Rydberg blockade on a ring of 16, at detuning Δ = 2

16 atoms are numbered around a ring, and neighbours are blockaded. No such pair may be doubly excited. In units of half the Rabi frequency, H = −Σ σˣᵢ − Δk on the allowed configurations, where k counts excited atoms and Δ = 2. Bound the lowest energy E₀.

Bounds, including those on Hψ/ψ, ⟨k⟩ and the cliques' levels, are rounded outwards (lower ones down, upper ones up) unless marked ≈. Widths come from the printed bounds.

Keeping the blockade only inside the cliques {1,2}, {3,4}, {5,6}, {7,8}, {9,10}, {11,12}, {13,14}, {15,16} enlarges the space, which can only lower the energy. Each clique is then a superatom whose drive grows as √size, with lowest level −(2 + √(4 + 4×2))/2 > −2.733, so E₀ ≥ −8×2.733 = −21.864.

Off-diagonal elements are ≤ 0, so E₀ ≥ min Hψ/ψ for any ψ > 0 (Barta). The N(k) configurations with k excitations leave at most F(k) atoms free to be excited. Take ψ = 1.36ᵏ. Then Hψ/ψ (last column) is lowest for an excited set that leaves the most free:
k | N | such a set | its free atoms | F | −k/1.36 − 2k − 1.36F ≥
0 | 1 | {} | {1…16} | 16 | −21.76
1 | 16 | {1} | {3…15} | 13 | −20.42
2 | 104 | {1,3} | {5…15} | 11 | −20.44
3 | 352 | {1,3,5} | {7…15} | 9 | −20.45
4 | 660 | {1,3,5,7} | {9…15} | 7 | −20.47
5 | 672 | {1,3,5,7,9} | {11…15} | 5 | −20.48
6 | 336 | {1,3,5,7,9,11} | {13,14,15} | 3 | −20.5
7 | 64 | {1,3,5,7,9,11,13} | {15} | 1 | −20.51
8 | 2 | {1,3,5,7,9,11,13,15} | {} | 0 | −21.89
So this ψ gives E₀ ≥ −21.89. From above, ψ = 1.6ᵏ weights the rows by N×2.56ᵏ ≈ 1, 41.0, 682, 5906, 28,347, 73,887, 94,576, 46,117, 3689. The unrounded weights give ⟨k⟩ ≥ 5.614, so E₀ ≤ −(2 + 2/1.6)⟨k⟩ ≤ −18.24.

Now let ψ be any function of k. Barta gives E₀ ≥ −20.61 if every ratio r(k) = ψ(k+1)/ψ(k) has F(k)r(k) ≤ 20.61 − 2k − k/r(k−1). Rounding each down:
  r(0) = 20.61/16 → 1.288
  r(1) = (20.61 − 2 − 1/1.288)/13 → 1.371
  r(2) = (20.61 − 4 − 2/1.371)/11 → 1.377
  r(3) = (20.61 − 6 − 3/1.377)/9 → 1.381
  r(4) = (20.61 − 8 − 4/1.381)/7 → 1.387
  r(5) = (20.61 − 10 − 5/1.387)/5 → 1.401
  r(6) = (20.61 − 12 − 6/1.401)/3 → 1.442
  r(7) = (20.61 − 14 − 7/1.442)/1 → 1.755
and finally 20.61 − 16 − 8/1.755 ≈ 0.052 ≥ 0. This is a tridiagonal eigenproblem with squared off-diagonals (k+1)F(k) = 16, 26, 33, 36, 35, 30, 21, 8. Rayleigh's upper bound replaces F(k) by its mean (k+1)N(k+1)/N(k), giving 16, 2²×104/16 ≈ 26.0, 3²×352/104 ≈ 30.5, 4²×660/352 ≈ 30.0, 5²×672/660 ≈ 25.5, 6²×336/672 ≈ 18.0, 7²×64/336 ≈ 9.33, 8²×2/64 ≈ 2.00.

Barta's and Rayleigh's bounds, each optimized separately, with parameters counted after symmetry and widths relative to the 3.3904 that driving provably gains below −16:
  ψ(k), from the two tridiagonal eigenvalues (8 parameters): [−20.6034, −18.3520], 66%
  × a factor per free atom (9 parameters): [−19.7046, −18.8911], 24%
  eigenvector (all 2207 configurations): [−19.3905, −19.3904]

With 9 parameters, the ψ found by minimizing ⟨H⟩ has min Hψ/ψ ≈ −26.03, while Barta's best ψ has ⟨H⟩ ≈ −18.68.

Eigenvectors also give E₀ ≥ −17.7519 at Δ = 1.75 and −21.0922 at 2.25. By concavity in Δ, the ground state's ⟨k⟩ lies between 4(19.3904 − 17.7519) = 6.554 and 4(21.0922 − 19.3904) = 6.8072.